Quantum Max Cut on a graph with 11 vertices and 21 edges

On 11 qubits, hᵢⱼ = (1 − SWAPᵢⱼ)/2 projects on a singlet. Bound the top eigenvalue λ of Σ hᵢⱼ over the 21 edges 1–2, 1–7, 1–10, 2–3, 2–7, 2–11, 3–4, 3–10, 4–5, 4–7, 5–6, 5–10, 6–7, 6–9, 7–8, 7–11, 8–9, 8–10, 9–10, 9–11, 10–11.

Bounds are rounded outwards (lower ones down, upper ones up). Percentages come from the printed bounds, and the share of λ that the matching achieves is rounded down.

Any state's score bounds λ from below. A maximum cut, {1,3,5,7,9,11} | {2,4,6,8,10}, misses 1–7, 7–11, 8–10, 9–11, and scores 17/2 as a product state. Singlets on the matching 2–11, 3–10, 4–5, 6–9, 7–8 leave 1/4 on the other edges, and score 5 + 16/4 = 9.

From above, a star of d edges has Σh ≤ (d+1)/2, so the positive parts of 2⟨h⟩ − 1 form a fractional matching. Its dual, yᵢ + yⱼ ≥ 1 with y = 1/2 on every vertex, gives λ ≤ (21 + 5.5)/2 = 13.25.

Squares of Hermitian operators are nonnegative, and expand by h² = h and {hᵢⱼ, hᵢₖ} = (hᵢⱼ + hᵢₖ − hⱼₖ)/2. Images are under (1 8)(2 9)(3 6)(4 5)(7 10).
  (2 − (h₁,₂ + h₁,₇ + h₁,₁₀))² = 4 − 2(h₁,₂ + h₁,₇ + h₁,₁₀) − 0.5(h₂,₇ + h₂,₁₀ + h₇,₁₀), weight 14, 2 images
  (8 − 4(h₁,₂ + h₂,₁₁) − 3(h₂,₃ + h₂,₇))² = 64 − 28(h₁,₂ + h₂,₁₁) − 22.5(h₂,₃ + h₂,₇) − 6(h₁,₃ + h₁,₇ + h₃,₁₁ + h₇,₁₁) − 8h₁,₁₁ − 4.5h₃,₇, weight 9, 2 images
  (2 − (h₂,₃ + h₃,₄ + h₃,₁₀))² = 4 − 2(h₂,₃ + h₃,₄ + h₃,₁₀) − 0.5(h₂,₄ + h₂,₁₀ + h₄,₁₀), weight 41, 2 images
  (5 − 3h₃,₄ − 2(h₄,₅ + h₄,₇))² = 25 − 15h₃,₄ − 11(h₄,₅ + h₄,₇) − 3(h₃,₅ + h₃,₇) − 2h₅,₇, weight 13, 2 images
  (9 − 3(h₁,₇ + h₆,₇ + h₇,₁₁) − h₂,₇ − 2h₄,₇ − 4h₇,₈)² ≤ 81 − 25.5(h₁,₇ + h₆,₇ + h₇,₁₁) − 9.5h₂,₇ − 18h₄,₇ − 32h₇,₈ − 1.5(h₁,₂ + h₂,₁₁) (non-edges dropped), weight 8, 2 images
  (7 − 3(h₂,₁₁ + h₇,₁₁ + h₉,₁₁ + h₁₀,₁₁))² = 49 − 19.5(h₂,₁₁ + h₇,₁₁ + h₉,₁₁ + h₁₀,₁₁) − 4.5(h₂,₇ + h₂,₉ + h₂,₁₀ + h₇,₉ + h₇,₁₀ + h₉,₁₀), weight 1
The weighted sum is ≥ 0, with constant 2×14×4 + 2×9×64 + 2×41×4 + 2×13×25 + 2×8×81 + 49 = 3587. Dropping non-edges, each coefficient of −h should reach 286:
  1–2, 8–9: 14×2 + 9×28 + 8×1.5 = 292
  1–7, 8–10: 14×2 + 9×6 + 8×25.5 = 286
  1–10, 7–8: 14×2 + 8×32 = 284, short by 2 each
  2–3, 6–9: 9×22.5 + 41×2 = 284.5, short by 1.5 each
  2–7, 9–10: 14×0.5 + 9×22.5 + 8×9.5 + 4.5 = 290
  2–11, 9–11: 9×28 + 8×1.5 + 19.5 = 283.5, short by 2.5 each
  3–4, 5–6: 41×2 + 13×15 = 277, short by 9 each
  3–10, 6–7: 41×2 + 8×25.5 = 286
  4–5: 2×13×11 = 286
  4–7, 5–10: 13×11 + 8×18 = 287
  7–11, 10–11: 9×6 + 8×25.5 + 19.5 = 277.5, short by 8.5 each
Since h ≤ 1, λ ≤ (3587 + 47)/286 < 12.7063.

Diagonalization certifies 11.44652 ≤ λ ≤ 11.44653. Measured from the lower end, the stars are 16% off and these squares 11%. At level k of a hierarchy, a semidefinite program finds the best sum of squares of degree-k polynomials in Paulis or swaps:
  Pauli level 1 (30 moments): λ ≤ 16.7495, 46% off
  swap level 1 (540 moments, 0.2 s): λ ≤ 11.6891, 2.1% off
  Pauli level 2 (540 moments, 0.4 s): λ ≤ 11.5570, 0.97% off
  swap level 1 plus products of two edges (2989 moments, 23 s): λ ≤ 11.44653, <0.001% off

Uncertified ⟨h⟩ at swap level 1 (in brackets, the top eigenstate), for one edge of each symmetry class: 0.68 (0.67) on 1–2, 0.44 (0.42) on 1–7, 0.65 (0.62) on 1–10, 0.64 (0.67) on 2–3, 0.23 (0.22) on 2–7, 0.58 (0.54) on 2–11, 0.66 (0.54) on 3–4, 0.59 (0.64) on 3–10, 0.73 (0.79) on 4–5, 0.48 (0.48) on 4–7, 0.52 (0.52) on 7–11. The relaxation puts 17.657 on the 55 pairs within {1…11}, where a total spin ≥ 1/2 allows (11 − 1)(11 + 3)/8 = 17.5. That constraint alone gives 11.6681, closing 9% of the gap.

Total spin 11/2 scores 0. For each lower total spin S, the top eigenvalue, and its bound from swap level 1 with ⟨hS²⟩ = S(S+1)⟨h⟩ imposed:
  S = 9/2, irrep [10,1], dimension 11 − 1 = 10: 3.859; bound 3.869
  S = 7/2, irrep [9,2], dimension 55 − 11 = 44: 7.255; bound 7.311
  S = 5/2, irrep [8,3], dimension 165 − 55 = 110: 9.125; bound 9.387
  S = 3/2, irrep [7,4], dimension 330 − 165 = 165: 10.620; bound 10.913
  S = 1/2, irrep [6,5], dimension 462 − 330 = 132: 11.447; bound 11.662
Only S = 1/2 has a bound reaching λ.

By the printed squares alone, the matching achieves 9/12.7063 ≥ 70.8% of λ. With an integral matching the star formula would read (21 + 5)/2 = 13, and the squares prove that too.